Completing the square for a quadratic-plus-quartic potential in two dimensions

(a) A particle in two dimensions has H = −∇² + V with V = 4r⁴ + 4r² (ħ²/2m = 1). E₀ is its lowest energy with angular momentum ℓ = 1. Bound E₀ from below by factorizing H, and from above by a trial state.
(b) As in (a), with ℓ = 3.

Bounds are rounded outwards (lower ones down, upper ones up). Gaps, and the percentages by which bounds miss, come from the rounded numbers as printed.

(a) Writing ψ = re^(iθ)f(r) makes f a radial function in 4 dimensions, with ∇²f = f″ + 3f′/r and weight r³.

For real W(r), integrating ‖f′ + Wf‖² by parts gives H = A†A + U, with A = d/dr + W and U = V + div W − W², where div W = W′ + 3W/r (it is enough to treat f that vanish near r = 0). As A†A ≥ 0, E₀ ≥ inf U, and a number lies under U if the difference can be written with no negative term.

With W = ar, U = 4r⁴ + (4 − a²)r² + 4a, and inf U is largest near a = 3.04. For W = 3r,
  div W = 12 and W² = 9r²
  U = 4r⁴ − 5r² + 12
  U − 167/16 = 4r⁴ − 5r² + 25/16 = 4(r² − 5/8)² ≥ 0
so E₀ ≥ 167/16 = 10.4375.

With W = br² + ar, U = (4 − b²)r⁴ − 2abr³ + (4 − a²)r² + 5br + 4a, and inf U is largest near a = 2.71 and b = 0.551. For W = r²/2 + 11r/4,
  div W = 5r/2 + 11 and W² = r⁴/4 + 11r³/4 + 121r²/16
  U = 15r⁴/4 − 11r³/4 − 57r²/16 + 5r/2 + 11
  U − 173/16 = 15r⁴/4 − 11r³/4 − 57r²/16 + 5r/2 + 3/16 = (r − 7/8)²(15r²/4 + 61r/16 + 3351/14080) + (1/3520)(r − 69/16)² ≥ 0
so E₀ ≥ 173/16 = 10.8125.

Upper bound. The mean energy of any trial state is at least E₀. The state f = e^(−ar²/2) has ⟨rⁿ⁺²⟩/⟨rⁿ⟩ = (n + 4)/(2a), and kinetic energy 2a. So ⟨H⟩ = 2a + 24/a² + 8/a, which has a minimum near a = 3.34, and a = 7/2 gives E₀ ≤ 7 + 96/49 + 16/7 = 551/49 < 11.2449.

A more flexible state does better. Take f = (1 + 9r²/8)φ with φ = e^(−9r²/4), so that f′/φ = −81r³/16 − 9r/4. Averaging over the normalized φ², ⟨rⁿ⁺²⟩/⟨rⁿ⟩ = (n + 4)/9, so ⟨r²⟩ = 4/9, ⟨r⁴⟩ = 8/27, ⟨r⁶⟩ = 64/243 and ⟨r⁸⟩ = 640/2187. Then
  norm = ⟨81r⁴/64 + 9r²/4 + 1⟩ = 3/8 + 1 + 1 = 19/8
  kinetic = ⟨6561r⁶/256 + 729r⁴/32 + 81r²/16⟩ = 27/4 + 27/4 + 9/4 = 63/4
  potential = ⟨81r⁸/16 + 225r⁶/16 + 13r⁴ + 4r²⟩ = 40/27 + 100/27 + 104/27 + 16/9 = 292/27
and E₀ ≤ (63/4 + 292/27)/(19/8) = 302/27 < 11.1852.

So 10.8125 ≤ E₀ ≤ 11.1852, a gap of 3.3% of the height above the bottom of the well. Numerically (uncertified) E₀ ≈ 11.18005. On the same scale the lower bounds 10.4375 and 10.8125 miss it by 6.6% and 3.3%, and the upper bounds 11.2449 and 11.1852 by 0.58% and 0.046%. In the numerical state, and for the last W, ⟨A†A⟩ makes up 5% of E₀ − 173/16 and ⟨U − 173/16⟩ the other 95%.

(b) Writing ψ = r³e^(3iθ)f(r) makes f a radial function in 8 dimensions, with ∇²f = f″ + 7f′/r and weight r⁷.

For real W(r), integrating ‖f′ + Wf‖² by parts gives H = A†A + U, with A = d/dr + W and U = V + div W − W², where div W = W′ + 7W/r (it is enough to treat f that vanish near r = 0).

With W = ar, U = 4r⁴ + (4 − a²)r² + 8a, and inf U is largest near a = 3.59. For W = 7r/2,
  div W = 28 and W² = 49r²/4
  U = 4r⁴ − 33r²/4 + 28
  U − 71/3 = 4r⁴ − 33r²/4 + 13/3 = 4(r² − 33/32)² + 61/768 ≥ 0
so E₀ ≥ 71/3 > 23.666.

With W = br² + ar, U = (4 − b²)r⁴ − 2abr³ + (4 − a²)r² + 9br + 8a, and inf U is largest near a = 3.05 and b = 0.595. For W = 7r²/12 + 37r/12,
  div W = 21r/4 + 74/3 and W² = 49r⁴/144 + 259r³/72 + 1369r²/144
  U = 527r⁴/144 − 259r³/72 − 793r²/144 + 21r/4 + 74/3
  U − 389/16 = (r − 9/8)²(527r²/144 + 2671r/576 + 68/243) + 3727r²/248832 + 1187r/110592 ≥ 0
so E₀ ≥ 389/16 > 24.312.

Upper bound. The state f = e^(−ar²/2) has ⟨rⁿ⁺²⟩/⟨rⁿ⟩ = (n + 8)/(2a), and kinetic energy 4a. So ⟨H⟩ = 4a + 80/a² + 16/a, which has a minimum near a = 3.81, and a = 11/3 gives E₀ ≤ 44/3 + 720/121 + 48/11 = 9068/363 < 24.981.

A more flexible state does better. Take f = (1 + r²)φ with φ = e^(−7r²/3), so that f′/φ = −14r³/3 − 8r/3. Averaging over the normalized φ², ⟨rⁿ⁺²⟩/⟨rⁿ⟩ = 3(n + 8)/28, so ⟨r²⟩ = 6/7, ⟨r⁴⟩ = 45/49, ⟨r⁶⟩ = 405/343 and ⟨r⁸⟩ = 1215/686. Then
  norm = ⟨r⁴ + 2r² + 1⟩ = 45/49 + 12/7 + 1 = 178/49
  kinetic = ⟨196r⁶/9 + 224r⁴/9 + 64r²/9⟩ = 180/7 + 160/7 + 128/21 = 164/3
  potential = ⟨4r⁸ + 12r⁶ + 12r⁴ + 4r²⟩ = 2430/343 + 4860/343 + 540/49 + 24/7 = 12246/343
and E₀ ≤ (164/3 + 12246/343)/(178/49) = 46495/1869 < 24.877.

So 24.312 ≤ E₀ ≤ 24.877, a gap of 2.3% of the height above the bottom of the well. Numerically (uncertified) E₀ ≈ 24.8690. On the same scale the lower bounds 23.666 and 24.312 miss it by 4.8% and 2.2%, and the upper bounds 24.981 and 24.877 by 0.45% and 0.032%. In the numerical state, and for the last W, ⟨A†A⟩ makes up 3% of E₀ − 389/16 and ⟨U − 389/16⟩ the other 97%.